The saturation field of the extended Hubbard model on the honeycomb lattice

Spin-½ electrons move on an infinite two-dimensional lattice with sites A and B in each cell. Each cell's bonds, with the far end's cell offset in brackets, are A–B, B–A(1,0), B–A(0,1). Each site has three bonds.

  H = Σ_bonds [−t T_ij + V n_i n_j] + Σ_sites U d_i,

with T_ij = Σ_σ (c†_iσ c_jσ + h.c.), n_i = n_i↑ + n_i↓ and d_i = n_i↑ n_i↓. Here t = 1, V = 3 and U = 6. There is n = 1 electron per site. A field adds −ω times the total Sᶻ. What is the least ω = ω_c at which the state with all spins up is a ground state?

Bounds are rounded outwards (lower ones down, upper ones up), and Lanczos's values of Δ up. Percentages come from the printed bounds.

A lower bound on ω_c. The polarized state cannot hop, and is an eigenstate of H with energy 4.5 per site. If one flipped spin changes H by Δ, a dilute gas of them wins for ω < −Δ. Apply S⁻_A − S⁻_B, summed over the cells R with phase exp(ik·R) at k = (0, 0). Lanczos's recursion from this state has the diagonal elements 0, 3, 6, 6, 6 and squared couplings 12, 8, 12, 20/3. Two vectors give Δ = 1.5 − √(2.25 + 12) ≤ −2.2749, and further ones −2.5812, −2.6430 and −2.6502.
A larger basis has every configuration, up to translation, that H reaches in a few steps from a flip within one site. With 128 of them, the lowest Δ is about −2.652 at k = (0, 0), −2.392 at (0, π/2), −1.936 at (0, π), −2.309 at (π/3, −π/3), −1.556 at (2π/3, −2π/3), −2.213 at (2π/3, 2π/3) and −1.945 at (π, π/2). At k = (0, 0) the proved bounds are:
steps | configurations | ω_c is at least
1 | 8 | 2.2749
2 | 20 | 2.5812
3 | 38 | 2.6430
4 | 62 | 2.6505
6 | 128 | 2.6520
Going on to 470 configurations adds nothing at this precision.
The flip can also fall apart. A hole at k = (0, 0) changes H by at most −12.0000, and a distant down electron at k = (0, 0) by at most 12.0000, which together prove nothing.

An upper bound. Spread the terms of one cell of H − ωSᶻ − μ Σ n_i over equivalent places in a cluster operator h. The whole is then a positive sum of symmetric copies of h, so if all spins up is lowest in each, it is an exact ground state. The table has the least ω for which this was proved, with each type of term's total shared equally and with the shares optimized. All sites are equivalent. Sites are named by position, so B10 is site B of cell (1,0).
row | sites | bonds | equal weights | optimized | excess over 2.652 | seconds
(a) | A00 B00 | 1 | 7.685 | 7.685 | 190% | <0.1
(b) | A00 B00 A01 | 2 | 9.658 | 5.070 | 91% | <0.1
(c) | A00 B00 A01 A10 | 3 | 13.680 | 4.203 | 58% | 0.2
(d) | A01 B01 A10 B10 A11 | 4 | 7.187 | 4.397 | 66% | 0.3
(e) | A00 B00 A01 B01 A10 | 4 | 12.330 | 4.021 | 52% | 0.6
(f) | B00 A01 B01 A10 B10 A11 | 6 | 4.220 | 4.220 | 59% | 0.5
(g) | A01 B01 A02 B10 A11 B11 | 5 | 11.938 | 3.867 | 46% | 0.9
(h) | A00 B00 A01 B01 A10 B10 A11 | 7 | 8.582 | 3.908 | 47% | 4
(i) | A01 B01 A02 B02 B10 A11 B11 | 6 | 11.452 | 3.833 | 45% | 5

Row (a), with sites numbered from 1 as listed, has bonds 12. At ω = 7.69 and μ = 15.836, take
  h = −3 T_12 + 12(d_1 + d_2)/2 + 9 n_1 n_2 − 31.672(n_1 + n_2)/2 − 15.38(Sᶻ_1 + Sᶻ_2)/2.
All spins up has −30.362. With Sᶻ lower by ½, 1, 3/2, … the lowest levels exceed that by about 0.009, 0.005, 7.70, 15.38. So ω_c ≤ 7.69. The table's 7.685 has a separate certificate, not shown, with less rounded coefficients.

Row (b) has bonds 12 23. At ω = 5.08 and μ = 12, take
  h = −3(T_12 + T_23)/2 + 1.571(d_1 + d_3)/2 + 10.429 d_2 + 9(n_1 n_2 + n_2 n_3)/2 − 9.785(n_1 + n_3)/2 − 14.215 n_2 − 5.153(Sᶻ_1 + Sᶻ_3)/2 − 5.007 Sᶻ_2.
All spins up has −20.08. The levels exceed that by about 1.01, 0.007, 0.009, 2.47, 8.28, 10.16. So ω_c ≤ 5.08. The table's 5.070 has a separate certificate.

Row (e) has bonds 12 23 25 34. At ω = 4.03 and μ = 12, take
  h = −1.748(T_12 + T_25)/2 − 0.794 T_23 − 0.458 T_34 + 3.412(d_1 + d_5)/2 + 5.752 d_2 + 3.014 d_3 − 0.178 d_4 + 4.414(n_1 n_2 + n_2 n_5)/2 + 4.457 n_2 n_3 + 0.129 n_3 n_4 − 6.12(n_1 + n_5)/2 − 11.747 n_2 − 6.093 n_3 − 0.04 n_4 − 2.219(Sᶻ_1 + Sᶻ_5)/2 − 3.581 Sᶻ_2 − 1.759 Sᶻ_3 − 0.501 Sᶻ_4.
All spins up has −19.03. The levels exceed that by about 0.06, 0.004, 0.006, 0.008, 0.01, 0.59, 1.91, 2.84, 7.21, 8.06. So ω_c ≤ 4.03. The table's 4.021 has a separate certificate.

Row (g) has bonds 12 23 25 45 56. At ω = 3.87 and μ = 12.164, take
  h = −2.216(T_12 + T_23 + T_45 + T_56)/4 − 0.784 T_25 + 3.599(d_1 + d_3 + d_4 + d_6)/4 + 8.401(d_2 + d_5)/2 + 4.375(n_1 n_2 + n_2 n_3 + n_4 n_5 + n_5 n_6)/4 + 4.625 n_2 n_5 − 6.394(n_1 + n_3 + n_4 + n_6)/4 − 17.934(n_2 + n_5)/2 − 2.6(Sᶻ_1 + Sᶻ_3 + Sᶻ_4 + Sᶻ_6)/4 − 5.14(Sᶻ_2 + Sᶻ_5)/2.
All spins up has −19.198. The levels exceed that by about 0.43, 0.001, 0.13, 0.002, 0.08, 0.004, 0.68, 1.14, 2.33, 3.07, 6.98, 7.74. So ω_c ≤ 3.87. The table's 3.867 has a separate certificate.

Row (i) is best, and equal weights reach only 4.22. Result: 2.652 ≤ ω_c ≤ 3.833. So no larger complex can lie more than 1.181 per flip below the best of the trial states. The upper bound comes from row (i), by a separate certificate that is not shown.